Raising a lower bound a few operators at a time: 4 electrons in 6 orbitals of Fe(O)H₂

Fe(O)H₂, trigonal planar at the metal. Bond lengths in Å: Fe–O 1.61. We keep 4 electrons in 6 localized ROHF/def2-SVP orbitals of the triplet, and freeze the other 32. Filled in the mean field: 1 = σ(Fe–O). Half filled: 2 = p(O), 3 = d(Fe). Empty: 4 = d′(Fe), 5 = outer σ(Fe–O), 6 = outer π(Fe–O). Outer orbitals lie beyond the valence shells.

Let a_p and b_p remove an up and a down electron from orbital p, and E_pq = a_p†a_q + b_p†b_q. Then H = Σ h_pq E_pq + ½ Σ (pq|rs) (E_pq E_rs − δ_qr E_ps) is defined by these rounded integrals, with h_pq = h_qp and (pq|rs) = (qp|rs) = (rs|pq). Any others are set to zero. That can drop small repulsion integrals, apart from their mean field, which we add to h. With that and the rounding, this H is only a model of the active space. Energies are in millihartree.
h11 = −2853, h22 = −2279, h33 = −1807, h44 = −1851, h55 = −985, h66 = −989, h13 = 29, h14 = 62, h15 = −270, h26 = 315, h34 = −34, h35 = 128, h45 = 66
(11|11) = 854, (11|22) = 684, (11|33) = 424, (11|44) = 476, (11|55) = 522, (11|66) = 552, (22|22) = 763, (22|33) = 330, (22|44) = 371, (22|55) = 457, (22|66) = 566, (33|33) = 861, (33|44) = 766, (33|55) = 349, (33|66) = 355, (44|44) = 818, (44|55) = 368, (44|66) = 383, (55|55) = 378, (55|66) = 400, (66|66) = 484
(12|12) = 62, (13|13) = 18, (14|14) = 64, (15|15) = 98, (16|16) = 24, (25|25) = 16, (26|26) = 128, (34|34) = 38, (45|45) = 19, (56|56) = 37
(11|13) = −45, (11|14) = −86, (11|15) = 159, (11|26) = −168, (11|34) = 24, (11|35) = −56, (11|45) = −81, (22|13) = −46, (22|14) = −93, (22|15) = 138, (22|26) = −199, (22|34) = 17, (22|35) = −43, (22|45) = −66, (33|13) = 65, (33|14) = 109, (33|15) = −19, (33|34) = −16, (33|35) = −61, (44|13) = 50, (44|14) = 110, (44|35) = −52, (55|13) = −19, (55|14) = −39, (55|15) = 77, (55|26) = −86, (55|35) = −30, (55|45) = −38, (66|13) = −23, (66|14) = −49, (66|15) = 80, (66|26) = −113, (66|35) = −36, (66|45) = −39
(12|16) = −20, (12|24) = −16, (12|25) = 18, (12|56) = −38, (13|14) = 31, (13|15) = −27, (13|26) = 26, (14|15) = −55, (14|26) = 53, (14|45) = 22, (15|26) = −88, (15|45) = −36, (16|25) = −19, (26|45) = 37

E₀ is the lowest energy of this finite-basis H for 4 electrons with total spin 1. ⟨H⟩ is linear in the moments γ_pq = ⟨E_pq⟩ and Γ(pq|rs) = ⟨E_pq E_rs⟩ − δ_qr γ_ps, the spin-free one- and two-electron reduced density matrices (RDMs). As H is real, we can take the state to be real, with γ_pq = γ_qp and Γ(pq|rs) = Γ(rs|pq) = Γ(qp|sr). Minimizing ⟨H⟩ over all values of the moments that meet a chosen set of necessary conditions is a semidefinite program, and gives a lower bound (the variational 2-RDM method, or bootstrap).

Our operators are the excitations E_pq, the triplet excitations M_pq = √6 b_p†a_q, the singlet pairs S_pq = b_q a_p + b_p a_q, the triplet pairs T_pq = √6 a_q a_p, the hole pairs S† and T†, and c_p = √2 a_p and c†. The square roots only clear fractions. Averaging a state over all directions of its spin leaves γ and Γ unchanged, so we always do so, for trial states too. Then γ and Γ determine the averages of our operators' products. Normal ordering gives
⟨E_pq†E_rs⟩ = δ_pr γ_qs + Γ(qp|rs)
⟨M_pq†M_rs⟩ = 3δ_pr γ_qs − Γ(qp|rs) − 2Γ(qs|rp)
⟨S_pq†S_rs⟩ = Γ(pr|qs) + Γ(ps|qr)
⟨T_pq†T_rs⟩ = Γ(pr|qs) − Γ(ps|qr)

The N-representability conditions that we impose are:
- Sum rules, two for the number of electrons and one for the total spin: Σ γ_pp = 4, Σ_r Γ(pq|rr) = 3γ_pq and Σ Γ(pq|qp) = −4.
- Box bounds: 0 ≤ γ_pp ≤ 2, 0 ≤ Γ(pp|qq) ≤ 4, and any other γ is within ±1 and Γ within ±2.
- ⟨A†A⟩ ≥ 0 for each single operator A above.
- The square O†O has ⟨O†O⟩ ≥ 0 for every real combination O of the operators in a chosen basis, so that their moment matrix ⟨A†B⟩ is positive semidefinite. It has a block for each type of operator, and the constant 1 counts as type E. Complete blocks give the P (S, T), Q (S†, T†) and G (E, M) conditions.

This H is small enough to diagonalize, so we do that first. To make a trial state, we take the main kets of the exact lowest state, and optimize and round their amplitudes. This trial state, which we don't normalize, gives an upper bound. In its kets, pq creates the singlet pair a_p†b_q† + a_q†b_p†, pp creates a_p†b_p†, and a lone p creates a_p†.
ψ = 200|11 2 3⟩ − 7|55 2 3⟩ − 6|24 1 3⟩ − 6|44 2 3⟩ + 5|14 3 6⟩ − 5|15 3 6⟩ + 5|45 2 3⟩ + 3|33 2 4⟩ + 2|12 3 5⟩ + 2|22 3 6⟩ − 2|33 1 6⟩ − 2|33 2 5⟩ − 2|56 1 3⟩
Its energy is U ≈ −6489.499, and its correlation energy, counted from its first ket, is 17.5. The orbitals hold 1.99, 1.00, 1.00, 0.01, 0.01 and 0.00 electrons, each rounded separately. By the gap we mean U minus the lower bound, and by a gain or loss a rise or fall of the lower bound. We also solve with complete blocks beforehand, and use that bound and E₀ to judge our progress and decide when to stop.

We start from 36 operators, and add 31 by a quick search that, after each solve, takes the candidate with the highest estimated gain per operator. That gives this basis:
Complete blocks: S†, T†
Block E: E11, E13, E14, E15, E22, E26, E33, E34, E35, E41, E44, E45, E54, E55, E62, E66
Block M: M15, M26, M55
Block S: S11, S16, S24, S25, S33, S44, S55, S56, S66
Block T: T14, T15, T26
The bound is then −6548.2.

At each step we look for single operators or small groups that would rule out the current minimizer, and shortlist them, mainly by cheap estimates that use ψ. We try each candidate by solving again, and keep the one that raises the bound most per operator. Those that we show or work through are picked afterwards: the winner, and a sample that favours large gains and violations. Choices are made before rounding, and ties or very near ties are broken arbitrarily. Gains, losses and computed bounds follow from the rounded gaps, so a very small gain or loss shows as zero. Moments, matrix entries, weights and other diagnostics are each rounded from unrounded values, so they can disagree in the last digits, or show as zero when small. Numbers are computed in floating point unless they are called proved. Proved bounds are rounded outwards, and the windows between them come from the printed numbers, as do percentages. By the minimizer we mean the optimal moments, taken near their analytic centre if they aren't unique.

In tables, O combines the new operators, and perhaps some already in the basis, so that its square has a negative average at the minimizer.

Steps 1 to 4, showing only what we keep:
step | gap | add | O | ⟨O†O⟩ | in ψ | gain
1 | 58.7 | E51 | E15 − E26 + 0.8 E35 + 0.2 E51 − 0.2 E62 | −0.085 | 0.064 | 13.3
2 | 45.4 | S22 | S22 + S55 | −0.93 | 0.005 | 7.0
3 | 38.4 | E31 | E26 + 0.2 E31 | −0.032 | 0.039 | 6.2
4 | 32.2 | S12 | S56 − 0.2 S12 | −0.059 | 0.024 | 5.0

The dual solution is a certificate: it writes ⟨H⟩ as the bound plus nonnegative terms, such as weighted squares. A term's slack is its value in ψ, so the slacks add up to the gap and show where the bound, or ψ, falls short. In a tight certificate, an operator's square can therefore have a large weight only if the operator nearly annihilates ψ. A certificate's split into squares isn't unique, so squares that we quote in different places can come from different splits. If a square averages to −v at the minimizer, forcing it up to zero should raise the bound by about kv²/2, where k is its stiffness. A new operator often gains more than that, since it allows other squares too. One extra solve gives the stiffness of every square: 1/k = gᵀ(∇²Φ)⁻¹g, where g is the gradient of that average with respect to the independent moments, and Φ = −μ Σ log det is the interior-point solver's barrier, summed over the blocks and scalar inequalities, at the central path's point with μ = gap/200.

Step 5. The gap is 27.18. We try 31 candidates, and show 12.
Terms with most slack, taking at most one from each block: the square of S15† − 0.26 S26† + 0.24 S11† + 0.07 S22† + … with weight 110 has 8; the square of E26 − 0.89 E15 + 0.75 E33 + 0.73 E14 + … with weight 170 has 6; the square of S66 + 0.45 S44 + 0.33 S55 + 0.27 S22 + … with weight 63 has 2.0.
(a) The minimizer has Γ(25|65) = −0.23 (0.00 in ψ; coefficient 0 in ⟨H⟩), Γ(22|66) = 0.00, Γ(26|62) = 0.00 and Γ(55|55) = 0.01. For O = S26 + S55,
⟨O†O⟩ = [Γ(22|66) + Γ(26|62)] + 2Γ(55|55) + 4Γ(25|65) = 0.00 + 0.02 − 0.92 = −0.90, against 0.004 in ψ.
Adding S26 would give the enlarged matrix the lowest eigenvalue −0.57, whose eigenvector's square has stiffness 4.4, which suggests a gain of 0.71. It gains 0.66.
(b) The minimizer has Γ(12|56) = 0.11 (0.00 in ψ; coefficient −76 in ⟨H⟩, counting every term with this moment), Γ(16|52) = 0.11 (0.00 in ψ; coefficient −38 in ⟨H⟩), γ55 = 0.01, γ66 = 0.01, Γ(11|66) = 0.00, Γ(16|61) = 0.00, Γ(22|55) = 0.01 and Γ(25|52) = 0.00. For O = M16 + M25,
⟨O†O⟩ = [3γ66 − 2Γ(11|66) − Γ(16|61)] + [3γ55 − 2Γ(22|55) − Γ(25|52)] − 2[2Γ(12|56) + Γ(16|52)] = 0.03 + 0.01 − 0.66 = −0.62, against 0.017 in ψ.
Adding M16 and M25 would give eigenvalue −0.33 and stiffness 300, so we expect 16. They gain 7.00, though neither helps alone.
(c) The minimizer has Γ(46|56) = −0.66 (0.00 in ψ; coefficient 0 in ⟨H⟩), Γ(46|64) = 0 and Γ(56|65) = 0.00. For O = E46 + E65,
⟨O†O⟩ = [γ66 + Γ(46|64)] + [γ55 + Γ(56|65)] + 2Γ(46|56) = 0.01 + 0.01 − 1.32 = −1.30, against 0.01 in ψ.
Adding E46 and E65 would give eigenvalue −0.64 and stiffness 1.0, so we expect 0.20. They gain 0.07, though neither helps alone. The new minimizer satisfies this square mainly by moving Γ(46|56) from −0.66 to −0.01.
Gains from other candidates: E43 → 0.69; M25 and M56 → 0.31; M46 and M65 → 0.08; M56 and M64 → 0.07; S14 → 0.59; S15 → 0.34; S23 → 0.11; S34 → 0.58; S45 → 0.97.
We keep M16 and M25. Since M25 takes an electron from the nearly empty outer σ(Fe–O), it nearly annihilates ψ, and its square averages to only 0.012 there. The new certificate has M25 in the square of M16 + 0.9 M25, with weight 18, and its cross terms with M25 supply −65 of the coefficient −76 of Γ(12|56) in ⟨H⟩.

Step 6. The gap is 20.18. We try 31 candidates, and show 9.
Terms with most slack: the square of E15 − 0.95 E26 − 0.79 E33 − 0.78 E14 + … with weight 156 has 6; the square of S11† + 0.74 S15† + 0.46 S22† − 0.45 S26† + … with weight 11 has 3.1.
(a) The minimizer has Γ(36|46) = 0.08 (0.00 in ψ; coefficient 0 in ⟨H⟩), Γ(33|44) = 0.02, Γ(34|43) = −0.02 and Γ(66|66) = 0.01. For O = S34 − S66,
⟨O†O⟩ = [Γ(33|44) + Γ(34|43)] + 2Γ(66|66) − 4Γ(36|46) = 0.00 + 0.02 − 0.32 = −0.30, against 0.003 in ψ.
Adding S34 would give eigenvalue −0.21 and stiffness 2.3, so we expect 0.05. It gains 0.70.
(b) The minimizer has Γ(24|64) = −0.56 (0.00 in ψ; coefficient 0 in ⟨H⟩), Γ(22|66) = 0.00, Γ(26|62) = 0.00 and Γ(44|44) = 0.01. For O = S26 + S44,
⟨O†O⟩ = [Γ(22|66) + Γ(26|62)] + 2Γ(44|44) + 4Γ(24|64) = 0.00 + 0.02 − 2.24 = −2.22, against less than 0.01 in ψ.
Adding S26 would give eigenvalue −1.5 and stiffness 3.3, so we expect 3.7. It gains 2.02.
Gains from other candidates: E24 and E46 → 0.75; M24, M46 and M65 → 1.15; M46 and M65 → 0.40; M56 → 0.50; M56 and M64 → 0.71; S15 → 0.63; S45 → 0.89.
We keep S26, which takes a singlet pair from p(O) and outer π(Fe–O). Since S26 takes an electron from the nearly empty outer π(Fe–O), it nearly annihilates ψ, and its square averages to only 0.0001 there. The new certificate has S26 in the square of S66 − 0.73 S26 + 0.4 S22 + 0.08 S11 + …, with weight 60, and its cross terms with S26 supply −14 of the coefficient −40 of Γ(12|16) in ⟨H⟩.

Step 7. The gap is 18.16. We try 30 candidates, and show 8.
The off-diagonal moments that lower the minimizer's energy most, relative to ψ, are Γ(11|34) = −0.31 (0.00 in ψ; coefficient 48 in ⟨H⟩), Γ(11|35) = 0.09 (0.00 in ψ; coefficient −112 in ⟨H⟩), Γ(11|26) = 0.023 (−0.001 in ψ; coefficient −336 in ⟨H⟩) and Γ(11|14) = 0.07 (0.03 in ψ; coefficient −172 in ⟨H⟩).
The minimizer has Γ(36|56) = −0.29 (0.00 in ψ; coefficient 0 in ⟨H⟩), Γ(33|55) = 0, Γ(35|53) = 0 and Γ(66|66) = 0.01. For O = S35 + S66,
⟨O†O⟩ = [Γ(33|55) + Γ(35|53)] + 2Γ(66|66) + 4Γ(36|56) = 0.00 + 0.02 − 1.16 = −1.14, against less than 0.01 in ψ.
Adding S35 would give eigenvalue −0.60 and stiffness 0.13, so we expect 0.02. It gains 0.40.
Other candidates:
add | lowest eigenvector of the enlarged matrix | eigenvalue −v | eigenvector's square in ψ | k | kv²/2 | gain
E43 | 0.6 E35 + 0.3 E33 − 0.3 E34 − 0.3 E43 + … | −0.063 | 0.087 | 96 | 0.19 | 0.44
E46, E65 | 0.7 E46 + 0.7 E65 | −0.64 | 0.004 | 1.0 | 0.20 | 0.11
M46 | 0.7 M25 + 0.7 M46 + 0.03 M16 | −1.4 | 0.01 | 0.14 | 0.14 | 0.00
M65 | 0.7 M16 + 0.7 M65 + … | −0.39 | 0.010 | 4.0 | 0.30 | 0.28
S34 | 0.7 S34 + 0.6 S26 − 0.4 S66 + 0.09 S44 + … | −0.58 | 0.002 | 3.6 | 0.61 | 0.89
S45 | 0.7 S45 + 0.6 S66 − 0.4 S26 − 0.1 S33 + … | −1.6 | <0.01 | 0.49 | 0.63 | 1.48
T24, T25, T46 | 0.7 T46 − 0.6 T25 + 0.3 T24 | −0.15 | 0.005 | 0.21 | <0.01 | 0.00
We keep S45, which takes a singlet pair from d′(Fe) and outer σ(Fe–O). To see why S45 and S11 go together, note that S45|45 2 3⟩ = S11|11 2 3⟩. These kets have amplitudes 5 and 200 in ψ, so they cancel in S45 − 0.025 S11. Its square averages to 0 in ψ, against 0.0025 for S45 alone. The new certificate has S45 in the square of S45 − 0.04 S11 − 0.03 S55 + …, with weight 95, and its cross terms with S45 supply −11 of the coefficient −76 of Γ(45|55) in ⟨H⟩.

Step 8. The gap is 16.68. We try 31 candidates, and show 9.
(a) The minimizer has Γ(24|63) = −0.34 (0.00 in ψ; coefficient 0 in ⟨H⟩), Γ(23|64) = −0.34 (0.00 in ψ; coefficient 0 in ⟨H⟩), Γ(22|66) = 0.00, Γ(26|62) = 0.00, Γ(33|44) = 0.02 and Γ(34|43) = −0.02. For O = S26 + S34,
⟨O†O⟩ = [Γ(22|66) + Γ(26|62)] + [Γ(33|44) + Γ(34|43)] + 2[Γ(23|64) + Γ(24|63)] = 0.00 + 0.00 − 1.36 = −1.36, against less than 0.01 in ψ.
Adding S34 would give eigenvalue −0.84 and stiffness 2.7, so we expect 1.0. It gains 1.12.
(b) The minimizer has Γ(16|56) = 0.12 (0.00 in ψ; coefficient 0 in ⟨H⟩), Γ(11|55) = 0.01, Γ(15|51) = 0.01 and Γ(66|66) = 0.00. For O = S15 − S66,
⟨O†O⟩ = [Γ(11|55) + Γ(15|51)] + 2Γ(66|66) − 4Γ(16|56) = 0.02 + 0.00 − 0.48 = −0.46, against 0.004 in ψ.
Adding S15 would give eigenvalue −0.24 and stiffness 10, so we expect 0.29. It gains 1.20.
Gains from other candidates: E36 and E65 → 0.02; M24 and M36 → 0.13; M65 → 0.28; S14 → 0.61; S23 → 0.10; S35 → 0.43; S46 → 0.01.
We keep S15, which takes a singlet pair from σ(Fe–O) and outer σ(Fe–O).

Step 9. The gap is 15.48. We try 30 candidates, and show 10.
Slack in each block or other part of the certificate, leaving out any that rounds to zero: box bounds 0.1, single operators 0.9, E 6.7, M 1.3, S 2.2, S† 3.6, T 0.3, T† 0.4.
(a) The minimizer has Γ(36|46) = 0.33 (0.00 in ψ; coefficient 0 in ⟨H⟩), Γ(33|44) = 0.02, Γ(34|43) = −0.02 and Γ(66|66) = 0.00. For O = S34 − S66,
⟨O†O⟩ = [Γ(33|44) + Γ(34|43)] + 2Γ(66|66) − 4Γ(36|46) = 0.00 + 0.00 − 1.32 = −1.32, against less than 0.01 in ψ.
Adding S34 would give eigenvalue −0.87 and stiffness 1.3, so we expect 0.49. It gains 1.07.
(b) The minimizer has γ44 = 0.07, γ66 = 0.01, Γ(33|66) = 0.01, Γ(36|63) = −0.01, Γ(44|66) = 0.00 and Γ(46|64) = 0.00. For O = M36 + 0.9 M64,
⟨O†O⟩ = [3γ66 − 2Γ(33|66) − Γ(36|63)] + 0.81[3γ44 − 2Γ(44|66) − Γ(46|64)] − 5.4Γ(36|46) = 0.02 + 0.17 − 1.78 = −1.59, against 0.02 in ψ.
Adding M36 and M64 would give eigenvalue −1.0 and stiffness 0.21, so we expect 0.11. They gain 0.03, and separately they gain 0.00 and 0.01. The new minimizer satisfies this square mainly by moving Γ(36|46) from 0.33 to 0.02.
(c) The minimizer has Γ(36|46) = 0.33 (0.00 in ψ; coefficient 0 in ⟨H⟩) and Γ(23|64) = −0.28 (0.00 in ψ; coefficient 0 in ⟨H⟩). For A = M36, B = M24 and C = M64,
⟨A†A⟩ = 3γ66 − 2Γ(33|66) − Γ(36|63) = 0.01
⟨A†B⟩ = −2Γ(23|64) − Γ(24|63) = 0.82, ⟨B†B⟩ = 3γ44 − 2Γ(22|44) − Γ(24|42) = 0.11
⟨A†C⟩ = −3Γ(36|46) = −1.00, ⟨B†C⟩ = −Γ(24|46) − 2Γ(26|44) = 0.15, ⟨C†C⟩ = 3γ44 − 2Γ(44|66) − Γ(46|64) = 0.19
So O = A − 0.7B + 0.7C has ⟨O†O⟩ = −2.5, against 0.02 in ψ.
Adding M24, M36 and M64 would give eigenvalue −1.3 and stiffness 0.17, so we expect 0.14. They gain 0.10, and separately they gain 0.03, 0.00 and 0.01.
Gains from other candidates: E32, E36 and E64 → 0.00; E36 and E64 → 0.00; M24 and M36 → 0.03; M44 → 0.00; S14 → 0.45; S23 → 0.09; S36 → 0.00.
We keep S34, which takes a singlet pair from d(Fe) and d′(Fe).

Step 10. The gap is 14.41. We try 30 candidates, and show 10.
Terms with most slack: the square of E26 − 0.93 E15 + 0.75 E33 + 0.7 E14 + … with weight 179 has 4.2; the square of S11† + 0.26 S15† − 0.11 S26† + 0.1 S22† + … with weight 73 has 1.6.
(a) The minimizer has Γ(12|46) = 0.038 (0.00 in ψ; coefficient 0 in ⟨H⟩), Γ(16|42) = 0.038 (0.00 in ψ; coefficient 0 in ⟨H⟩), Γ(22|44) = 0.041 (0.01 in ψ), γ44 = 0.036, γ66 = 0.006, Γ(11|66) = 0.000, Γ(16|61) = 0.00 and Γ(24|42) = −0.03. For O = M16 + 0.8 M24,
⟨O†O⟩ = [3γ66 − 2Γ(11|66) − Γ(16|61)] + 0.64[3γ44 − 2Γ(22|44) − Γ(24|42)] − 1.6[2Γ(12|46) + Γ(16|42)] = 0.018 + 0.036 − 0.182 = −0.128, against 0.012 in ψ.
Adding M24 would give eigenvalue −0.082 and stiffness 22, so we expect 0.07. It gains 0.09.
(b) The minimizer has Γ(16|46) = −0.061 (0.00 in ψ; coefficient 0 in ⟨H⟩), Γ(11|44) = 0.03, Γ(14|41) = 0.00 and Γ(66|66) = 0.00. For O = S66 + 0.9 S14,
⟨O†O⟩ = 2Γ(66|66) + 0.81[Γ(11|44) + Γ(14|41)] + 3.6Γ(16|46) = 0.000 + 0.024 − 0.220 = −0.196, against 0.003 in ψ.
Adding S14 would give eigenvalue −0.13 and stiffness 16, so we expect 0.14. It gains 0.84.
Gains from other candidates: E25, E36 and E65 → 0.00; E43 → 0.29; M11 → 0.27; M36 → 0.00; M44 → 0.00; S35 → 0.62; T13 → 0.28; T24, T25 and T46 → 0.00.
We keep S14, which takes a singlet pair from σ(Fe–O) and d′(Fe). The new certificate has S14 in the square of S55 − 0.93 S44 − 0.78 S15 − 0.76 S14 + …, with weight 15, and its cross terms with S14 supply 42 of the coefficient 220 of Γ(14|44) in ⟨H⟩.

Step 11. The gap is 13.57. We try 30 candidates, and show 10.
(a) The minimizer has Γ(36|56) = −0.34 (0.00 in ψ; coefficient 0 in ⟨H⟩), Γ(33|55) = 0, Γ(35|53) = 0 and Γ(66|66) = 0.00. For O = S35 + S66,
⟨O†O⟩ = [Γ(33|55) + Γ(35|53)] + 2Γ(66|66) + 4Γ(36|56) = 0.00 + 0.00 − 1.36 = −1.36, against less than 0.01 in ψ.
Adding S35 would give eigenvalue −0.84 and stiffness 0.19, so we expect 0.07. It gains 0.76.
(b) The minimizer has Γ(24|46) = −0.13 (0.00 in ψ; coefficient 0 in ⟨H⟩) and Γ(24|56) = 0.10 (0.00 in ψ; coefficient 0 in ⟨H⟩). For A = T46, B = T25 and C = T24,
⟨A†A⟩ = Γ(44|66) − Γ(46|64) = 0.00
⟨A†B⟩ = Γ(24|56) − Γ(26|54) = 0.10, ⟨B†B⟩ = Γ(22|55) − Γ(25|52) = 0.01
⟨A†C⟩ = Γ(24|46) − Γ(26|44) = −0.13, ⟨B†C⟩ = Γ(22|45) − Γ(24|52) = 0.00, ⟨C†C⟩ = Γ(22|44) − Γ(24|42) = 0.08
So O = A − 0.7B + 0.6C has ⟨O†O⟩ = −0.26, against 0.010 in ψ.
Adding T24, T25 and T46 would give eigenvalue −0.14 and stiffness 0.15, so we expect less than 0.01. They gain 0.00.
Gains from other candidates: E32, E36 and E65 → 0.00; E36 and E65 → 0.00; M35 → 0.02; M36 → 0.00; M36 and M65 → 0.00; M44 → 0.00; S13 → 0.26; T13 → 0.29.
We keep S35, which takes a singlet pair from d(Fe) and outer σ(Fe–O).

Step 12. The gap is 12.81. We try 31 candidates, and show 6.
Off the diagonal, the energy is lowered most by Γ(11|35) = 0.10 (0.00 in ψ; coefficient −112 in ⟨H⟩), Γ(11|34) = −0.20 (0.00 in ψ; coefficient 48 in ⟨H⟩) and Γ(11|26) = 0.021 (−0.001 in ψ; coefficient −336 in ⟨H⟩).
add | eigenvector | −v | in ψ | k | kv²/2 | gain
E43 | 0.7 E26 − 0.3 E33 − 0.3 E45 + 0.1 E43 + … | −0.010 | 0.020 | 930 | 0.05 | 0.23
M11 | 0.7 M11 − 0.5 M15 + 0.4 M55 − 0.2 M26 | −0.017 | 0.010 | 1300 | 0.19 | 0.40
M34 | 0.8 M26 − 0.5 M34 − 0.06 M55 + 0.05 M15 | −0.058 | 0.0086 | 0.061 | <0.01 | 0.00
M44 | 0.8 M26 − 0.7 M44 − 0.03 M55 + 0.03 M15 | −0.25 | 0.009 | 0.034 | <0.01 | 0.00
S13 | 0.7 S66 + 0.3 S14 + 0.3 S55 + 0.2 S13 + … | −0.029 | 0.035 | 110 | 0.05 | 0.18
T24, T25, T46 | 0.7 T46 − 0.5 T25 + 0.4 T24 | −0.15 | 0.005 | 0.14 | <0.01 | 0.00
We keep M11, which flips the spin in σ(Fe–O). The new certificate has M11 in the square of M55 − M15 + 0.93 M11 − 0.78 M26, with weight 16, and its cross terms with M11 supply 91 of the coefficient 318 of Γ(11|15) in ⟨H⟩.

Step 13. The gap is 12.41. We try 30 candidates.
As a check, we then solve for each operator not yet in block M, with these gains: M12 → 0.00; M13 → 0.18; M14 → 0.12; M21 → 0.00; M22 → 0.11; M23 → 0.00; M24 → 0.00; M31 → 0.01; M32 → 0.00; M33 → 0.01; M34 → 0.00; M35 → 0.03; M36 → 0.00; M41 → 0.01; M42 → 0.00; M43 → 0.01; M44 → 0.08; M45 → 0.64; M46 → 0.00; M51 → 0.19; M52 → 0.00; M53 → 0.00; M54 → 0.03; M56 → 0.00; M61 → 0.00; M62 → 0.03; M63 → 0.00; M64 → 0.00; M65 → 0.00; M66 → 0.19.
And for each not yet in block S: S13 → 0.18; S23 → 0.04; S36 → 0.00; S46 → 0.01.
The best of these is also the best of our candidates. We keep M45, which moves an electron from outer σ(Fe–O) to d′(Fe) and flips its spin. The new certificate has M45 in the square of M11 + 0.97 M55 − 0.94 M45 − 0.6 M15, with weight 22, and its cross terms with M45 supply −49 of the coefficient −78 of Γ(14|55) in ⟨H⟩.

Step 14. The gap is 11.77. We try 43 candidates, and show 8.
(a) The minimizer has Γ(36|64) = −0.066 (0.00 in ψ; coefficient 0 in ⟨H⟩), Γ(23|46) = −0.06 (0.00 in ψ; coefficient 0 in ⟨H⟩), γ22 = 1.00, γ26 = 0.00, γ66 = 0.005, Γ(23|32) = −0.98, Γ(23|36) = 0.00, Γ(36|63) = 0.00 and Γ(46|64) = 0.00. For O = E46 + 0.8 E36 + 0.6 E32,
⟨O†O⟩ = [γ66 + Γ(46|64)] + 0.64[γ66 + Γ(36|63)] + 0.36[γ22 + Γ(23|32)] + 1.6Γ(36|64) + 1.2Γ(23|46) + 0.96[γ26 + Γ(23|36)] = 0.005 + 0.003 + 0.007 − 0.106 − 0.072 + 0.000 = −0.163, against 0.003 in ψ.
Adding E32, E36 and E46 would give eigenvalue −0.084 and stiffness 0.13, so we expect less than 0.01. They gain 0.00.
(b) The minimizer has Γ(11|13) = 0.033 (0.000 in ψ; coefficient −90 in ⟨H⟩) and γ11 = 1.971 (1.987 in ψ). For A = M11 and B = M13,
⟨A†A⟩ = 3γ11 − 3Γ(11|11) = 0.018
⟨A†B⟩ = 3γ13 − 3Γ(11|13) = −0.032, ⟨B†B⟩ = 3γ33 − 2Γ(11|33) − Γ(13|31) = 0.034
So O = A + 0.8B has ⟨O†O⟩ = −0.011, against 0.030 in ψ.
Adding M13 would give eigenvalue −0.014 and stiffness 620, so we expect 0.06. It gains 0.28.
Gains from other candidates: E43 → 0.19; E46 and E56 → 0.00; M44 → 0.09; S13 → 0.23; S46 → 0.12; T13 → 0.13.
We keep M13, which moves an electron from d(Fe) to σ(Fe–O) and flips its spin.

Step 15. The gap is 11.49. We try 37 candidates, and show 4.
Gains from some candidates: M44 → 0.11; M64 and M65 → 0.00; M66 → 0.17; T13 → 0.07.
A larger group can help where its members can't. So when progress is slow, we may also add many of a block's operators at once, and repeatedly drop those that the certificate needs least. Of the groups along the way that are small enough for one step (never over 14) and keep over 15% of the gain that the pruning starts with, we take the one that gains most per operator. Blocks that are hardly violated or lack fewer than four operators are left out. A dash means that the operators added gain too little to be worth pruning, or that pruning left no such group.
block | lowest eigenvalue if complete | missing operators | gain from all | group left by pruning | its gain | per operator
E | −0.25 | 19 | 1.53 | 1, E12, E16, E21, E23, E24, E25, E43, E46, E61, E64 | 0.93 | 0.085
M | −0.40 | 28 | 2.69 | M14, M21, M22, M31, M32, M41, M42, M51, M52, M61 | 1.75 | 0.18
S | −0.26 | 4 | 0.26 | – | – | –
T | −0.18 | 12 | 1.34 | T12, T16, T24, T25, T46, T56 | 1.04 | 0.17
We keep M14, M21, M22, M31, M32, M41, M42, M51, M52 and M61.

At step 14 we also tried adding many operators at once and pruning them, but got no better small group. With 25 operators added, the bound is −6499.24 and the gap is 9.74. We stop here to keep the program small.

To judge what completing one block would gain, we can add up kv²/2 over the negative eigenvectors that it would have at the last minimizer:
block | lowest eigenvalue | Σ kv²/2 | gain
E | −1.8 | 0.34 | 1.45
M | −1.7 | 0.20 | 0.94
S | −0.47 | 0.05 | 0.39
T | −3.1 | 0.17 | 1.46
Completing every block, which gives all of P, Q and G, would leave a gap of 6.12. Adding the T1 and T2 conditions as well, ⟨O†O + OO†⟩ ≥ 0 for every cubic O, would leave 1.198.

A cheaper search takes the candidate with the highest score per operator at each step, without trying the others. Let −v be the lowest eigenvalue that the candidate's block would have at the minimizer, and s the average in ψ of that eigenvector's square. To offset the factors √6, we divide the violations in blocks M, T and T† by 3 before comparing them. From the same start, each score picks up to 13 operators, and stops sooner if it finds no candidate that fits. These are its picks, and the gap after each:
By the violation v: S36 → 57.7; S35 → 56.6; S45 → 55.0; S34 → 54.0; S26 → 52.5; S22 → 46.7; S46 → 46.6; S15 → 33.4; S14 → 31.2; S23 → 31.2; S13 → 30.4; S12 → 26.35; E51 → 16.33.
By the relative violation v/(v + s): S45 → 57.6; S35 → 55.9; S36 → 55.0; S34 → 54.0; S46 → 54.0; S26 → 52.5; S15 → 39.8; S14 → 37.5; S22 → 31.2; S23 → 31.2; T45 → 30.9; M11 → 29.90; M45 → 28.36.
By their product v²/(v + s): S36 → 57.7; S35 → 56.6; S45 → 55.0; S34 → 54.0; S26 → 52.5; S22 → 46.7; S46 → 46.6; S15 → 33.4; S14 → 31.2; S23 → 31.2; S12 → 26.99; E16 and E32 → 24.82.
The search above left 12.41 after 13 operators.

The sum-of-squares certificate for the conditions that we chose, rounded to rational numbers and verified in exact arithmetic, proves E₀ ≥ −6499.24. These are some of its main squares:
weight | operator | slack
480 | E15 − 0.26 E14 − 0.18 E26 − 0.17 E33 + … | 0.8
313 | E26 + 0.31 E44 + 0.29 E33 − 0.21 E22 + … | 1.0
149 | M16 + 0.06 M25 + 0.05 M52 − 0.04 M42 + … | 0.6
115 | E14 + 0.63 E33 + 0.54 E44 + 0.33 E45 + … | 0.9
81 | S11† − 0.25 S14† + 0.18 S22† + 0.16 S15† + … | 0.5
80 | M15 + 0.52 M26 − 0.34 M14 − 0.28 M55 + … | 0.5
Note that M16|15 3 6⟩ = M52|11 2 3⟩ and M16|56 1 3⟩ = M52|11 2 3⟩. In ψ, |15 3 6⟩, |56 1 3⟩ and |11 2 3⟩ have amplitudes −5, −2 and 200, so they cancel in M16 + 0.035 M52. Its square averages to 0.0024 in ψ, against 0.0060 for M16 alone.

With the trial state, we have proved −6499.24 ≤ E₀ ≤ −6489.49, a window of 9.75, or 56% of ψ's correlation energy. Our earlier diagonalization gave E₀ ≈ −6490.35, so the lower bound is off by 8.89 and the upper by 0.86.